The 2pσ level of LiH³⁺ at R = 6 bohr

An electron in ℝ³ has H = −½Δ − 3/r_A − 1/r_B in atomic units, with A and B fixed 6 apart. In ξ = (r_A+r_B)/6 and η = (r_B−r_A)/6, 2pσ has axial angular momentum m = 0, no node in ξ and one node in η. We enclose the 2pσ eigenvalue E.

Bounds are rounded outwards (lower ones down, upper ones up). Gaps and percentages come from the printed numbers, unless stated otherwise.

At R = 0 the level is the 2p state of charge 4, at −2. 1sσ and 2pσ never cross, so at large R they end at −9/2 (n = 1 on A) and −9/8 (n = 2 on A), 2pσ with parabolic numbers n₁ = 0, n₂ = 1. The multipole series −9/8 − 1/R − 1/R² − 2/(3R³) estimates −1.3225, without proof.

With E = −(1/18)p², 2r_Ar_B(H−E) splits into
X = −∂(ξ²−1)∂ + p²(ξ²−1) − 24ξ on ξ > 1 and Y = −∂(1−η²)∂ + p²(1−η²) − 12η on |η| < 1.
Let α be X's lowest eigenvalue, and β Y's second. Both grow with p, and they cancel at the p of 2pσ. So any p and λ with α ≥ λ ≥ −β prove E ≥ −(1/18)p², and the reverse inequalities prove the reverse.

For a lower bound take p = 4.9 and λ = −15.8, and put ν = 24/2p = 120/49 and x = 9.8(ξ−1). Expand in Laguerre functions, f = e^(−x/2) Σ cₖLₖ(x). X is the diagonal 19.6(k+1/2) − ν(ν−1) − 24, plus D†D with D = x d/dx + x/2 − 71/49. D†D is a sum of squares that link neighbouring k. Dropping the squares that reach k ≥ 2 can only lower X + 15.8. It leaves a diagonal tail ≥ 37.2 and this form, exact in the proof and rounded here:
−1.949c₀² + 17.65c₁² + (1.449c₀ + c₁)².
Gaussian elimination, here and below on the exact form, gives the pivots 0.151 (c₀), 4.75 (c₁). Each negative one counts an eigenvalue under λ, and with no negative pivot, α ≥ −15.8.

On series Σ (2l+1)uₗPₗ(η) of Legendre polynomials, Y − 15.8 has the form Σ [(2l+1)(l²+l−27.8)uₗ² + 12(l+1)(uₗ−uₗ₊₁)² + 24.01(l+1)(l+2)(uₗ−uₗ₊₂)²/(2l+3)]. Dropping the squares that reach l ≥ 9 leaves a tail ≥ 62.2 and this symmetric 9×9 band matrix:
l | diagonal | to l+1 | to l+2 | pivot
0 | 0.2067 | −12 | −16.01 | 0.207
1 | −12.59 | −24 | −28.81 | −709
2 | 8.167 | −36 | −41.16 | 49.9
3 | 55.57 | −48 | −53.36 | 56.6
4 | 144.4 | −60 | −65.48 | 73.5
5 | 287.1 | −72 | −77.57 | 92.1
6 | 495.7 | −84 | −89.64 | 146
7 | 680.6 | −96 | – | 276
8 | 937.0 | – | – | 686
With one negative pivot, β ≥ 15.8 and E ≥ −(1/18)(4.9)² ≥ −1.334.

For an upper bound keep every square, but set the coefficients with k ≥ 2 or l ≥ 9 to zero, which can only raise α and β. At p = 4.87, λ = −15.8 and ν = 1200/487, X + 15.8 gives
−2.068c₀² + 17.41c₁² + (1.464c₀ + c₁)² + (0.4641c₁)²,
which is about −1.6 at (c₀, c₁) = (9, −1), so α < −15.8. Y − 15.8 gives Σ [(2l+1)(l²+l−27.8)uₗ² + 12(l+1)(uₗ−uₗ₊₁)² + 23.7169(l+1)(l+2)(uₗ−uₗ₊₂)²/(2l+3)]:
l | diagonal | to l+1 | to l+2 | pivot
0 | 0.01127 | −12 | −15.81 | 0.0113
1 | −12.94 | −24 | −28.46 | −12794
2 | 7.469 | −36 | −40.66 | 48.3
3 | 54.56 | −48 | −52.70 | 54.6
4 | 143.1 | −60 | −64.68 | 68.9
5 | 285.5 | −72 | −76.62 | 74.2
6 | 493.8 | −84 | −88.54 | 40.5
7 | 780.1 | −96 | – | −971
8 | 1156 | – | – | 1418
With 2 negative pivots, β < 15.8 and E < −1.317.

Keeping N Laguerre and L Legendre terms, and tuning p, gives these bounds on E. The spreads are the distances between the two bounds on α, and on β, at the true p.
N | L | α spread | β spread | lower | upper | gap/(−E) | time
0 | 0 | – | – | −15.9 | none | – | 6 ms
2 | 3 | 0.001 | 20 | −8.01 | −0.99 | 530% | 10 ms
2 | 5 | 0.001 | 6 | −1.64 | −1.21 | 32% | 8 ms
2 | 7 | 0.001 | 0.9 | −1.389 | −1.317 | 5.4% | 8 ms
2 | 9 | 0.001 | 0.02 | −1.3266 | −1.3250 | 0.12% | 8 ms
2 | 11 | 0.001 | 0.0002 | −1.325269 | −1.325168 | 0.0076% | 9 ms
3 | 13 | 9×10⁻⁷ | 5×10⁻⁷ | −1.325178147 | −1.325178050 | 7.3×10⁻⁶% | 8 ms
The first row, with no squares, solves 2p + 12/p − 144/p² = 34. With long cuts but one whole group of squares omitted, the bound is −7.36 without p²(1−η²) (455% too low), −4.84 without 12(1−η) (265% too low) and −1.45 without D†D (9.4% too low). The estimate −1.3225 was 0.20% too high.

Uncertified, the eigenfunctions of X and Y for 2pσ have ⟨ξ⟩ = 1.120, ⟨ξ²⟩ = 1.267, ⟨η⟩ = 0.632 and ⟨η²⟩ = 0.471. So ⟨1/r_A⟩ = (1/3)(1.120 + 0.632)/(1.267 − 0.471) = 0.734, ⟨1/r_B⟩ = (1/3)(1.120 − 0.632)/(1.267 − 0.471) = 0.204. Their unrounded values give ⟨−½Δ⟩ = 1.08 and, by the virial theorem, dE/dR = 0.041.

Stretching LiH³⁺ in 2pσ, cuts that reach a gap of 0.01% before rounding give:
R | p | N | L | E
3 | 2.7 | 2 | 8 | [−1.6783, −1.6781]
6 | 4.9 | 2 | 11 | [−1.3253, −1.3251]
10 | 7.9 | 2 | 13 | [−1.2360, −1.2358]
15 | 12 | 2 | 16 | [−1.1964, −1.1963]
25 | 19 | 2 | 20 | [−1.1667, −1.1666]
50 | 38 | 2 | 27 | [−1.1455, −1.1453]